The ground-state spin of Ni₁₀ as a 10-site fragment of the face-centred cubic lattice

All 10 sites are Ni²⁺ (s = 1). H = Σ J Sᵢ·Sⱼ over 15 bonds (model values, cm⁻¹):
J = 20 on 1–2, 1–4, 2–3, 2–5, 2–6, 3–5, 3–6, 5–6, 5–8, 5–9, 6–8, 6–9, 7–10, 8–9, 9–10
Without diagonalizing, which total spin from 0 to 10 has the least energy E(S)? M is the total Sᶻ.

Bounds are rounded outwards (lower ones down, upper ones up). Differences and the percentage come from the printed bounds.

Lieb–Mattis fails on the loop 2–3–5–2, with its 3 antiferromagnetic bonds. A best collinear state turns 2, 3, 4, 7, 8, 9 down and frustrates 2–3, 5–6, 8–9, for an energy −300 + 2×60 = −180 and |M| = 2.

S(A) sums the spins on the sites A, and a ⊗ b → c gives the sizes of two spins and of their sum. In a coupled state Sᵢ acts as gᵢS(A) (projection theorem), with g = 1 at first. Joining A to B adds the energy K times the product S(A)·S(B), where K = Σ J gᵢgⱼ over the bonds between them:
  Align S(2,4) to 2: g = 1/2.
  Align S(3,8) to 2: g = 1/2.
  Align S(5,6) to 2: g = 1/2, inner bonds 20×1 = 20.
  Align S(7,9) to 2: g = 1/2.
  S(7,9) with S₁₀, 2 ⊗ 1 → 1: product (2 − 6 − 2)/2 = −3, K = 2×20×(1/2) = 20, energy −60; g scales by (6 − 3)/2 = 3/2 and −1/2.
  S₁ with S(2,4), 1 ⊗ 2 → 1: product (2 − 2 − 6)/2 = −3, K = 2×20×(1/2) = 20, energy −60; g scales by (2 − 3)/2 = −1/2 and 3/2.
  S(1,2,4) with S(3,8), 1 ⊗ 2 → 3: product (12 − 2 − 6)/2 = 2, K = 20×(1/2)×(3/4) = 7.5, energy 15; g scales by (2 + 2)/12 = 1/3 and 2/3.
  S(1,2,3,4,8) with S(7,9,10), 3 ⊗ 1 → 4: product (20 − 12 − 2)/2 = 3, K = 20×(1/3)×(3/4) = 5, energy 15; g scales by (12 + 3)/20 = 3/4 and 1/4.
  S(1,2,3,4,7,8,9,10) with S(5,6), 4 ⊗ 2 → 2: product (6 − 20 − 6)/2 = −10, K = 4×20×(3/16)×(1/2) + 4×20×(1/4)×(1/2) = 17.5, energy −175.
So min E ≤ 20 − 2×60 + 2×15 − 175 = −245, with S = 2. A matrix-product state certifies E(2) ≤ −254.33. Any sector with a lower bound above that is out.

Split H − 40M into solvable pieces, whose minima add up to a lower bound. M′ is a piece's own M:
  5 S₁·S₂ is least at 1 ⊗ 1 → 0: 5×(−2) = −10; likewise S₉·S₁₀
  10 S₁·S₄ − 20M′ is least at 1 ⊗ 1 → 1: 10×(−1) − 20×1 = −30; likewise S₇·S₁₀
  10 S₁·S(2,4) − 20M′ is least at 1 ⊗ 2 → 1: 10×(−3) − 20×1 = −50; likewise S₁₀·S(7,9)
  5 S₂·S(1,5,6) is least at 1 ⊗ 3 → 2: 5×(−4) = −20; likewise S₉·S(5,6,10)
  5 S₅·S(3,8) − 10M′ is least at 1 ⊗ 2 → 1: 5×(−3) − 10×1 = −25; likewise S₆·S(3,8)
  2.5 S(2,3,5)² − 5M′ is least at spin 0: 2.5×0 − 5×0 = 0; likewise S(2,3,6)², S(5,8,9)² and S(6,8,9)²
  5 S(2,3,5,6)² − 10M′ is least at spin 0: 5×0 − 10×0 = 0; likewise S(5,6,8,9)²
Bonds in several pieces get their full J: 10 + 2×5 = 20 on 1–2, 2–3, 2–5, 3–5; 2×10 = 20 on 1–4, 5–6 (and bonds equivalent by symmetry). The pieces' fields total 2×20 = 40 on 1, 4, 7, 10; 20 + 10 + 2×5 = 40 on 2, 9; 3×10 + 2×5 = 40 on 3, 5, 6, 8. Subtract the squares' s(s+1) terms, 140. The sum is −2×10 − 2×30 − 2×50 − 2×20 − 2×25 − 140 = −410, so at M = S, E(S) ≥ −410 + 40S. That reaches −254.33 at S ≈ 3.89, and excludes S ≥ 4.

A moment bound minimizes ⟨H⟩ requiring only ⟨O†O⟩ ≥ 0 for spin polynomials O of a given degree (at degree 3, scalars and vectors on connected sites), and that S² acts as S(S+1) in the moments used. Optimality adds two facts about a sector's lowest state: ⟨[H, Sᵢ·Sⱼ×Sₖ]⟩ = 0, and ⟨[O, [H, O]]⟩ ≥ 0 for O = Σ c Sᵢ·Sⱼ. Certified bounds on E(S) (costs are for S = 2):
S | multiplets | degree 1 (21 moments, <0.1 s) ≥ | degree 2 (408, 0.3 s) ≥ | + optimality (408, 0.5 s) ≥ | + degree 3 (1075, 2 s) ≥ | trial ≤
0 | 603 | −337.64 | −256.22 | −255.20 | −250.45 | −249.35
1 | 1585 | −353.15 | −259.34 | −258.43 | −253.80 | −251.73
2 | 2025 | −359.37 | −256.97 | −256.11 | −254.68 | −254.33
3 | 1890 | −345.78 | −231.98 | −230.77 | −226.34 | −224.52
The spins not listed are already excluded.

Degree 1 removes none; degree 2 removes S = 3; optimality removes none; degree 3 removes S = 0 and 1. E(2) is enclosed to 0.35 cm⁻¹ (0.14% of 254.33). So the ground state has S = 2, as the collinear state suggests. The lowest level of another spin lies between −253.8 + 254.33 = 0.53 and −251.73 + 254.68 = 2.95 cm⁻¹ higher.

Uncertified mean ⟨Sᶻᵢ⟩ at M = S = 2 in the last relaxation (trial state in brackets): −0.46 (−0.47) on {1,10}, 0.62 (0.63) on {2,9}, 0.77 (0.78) on {3,8}, 0.68 (0.68) on {4,7}, −0.61 (−0.61) on {5,6}. Over all sites they add up to M, apart from rounding.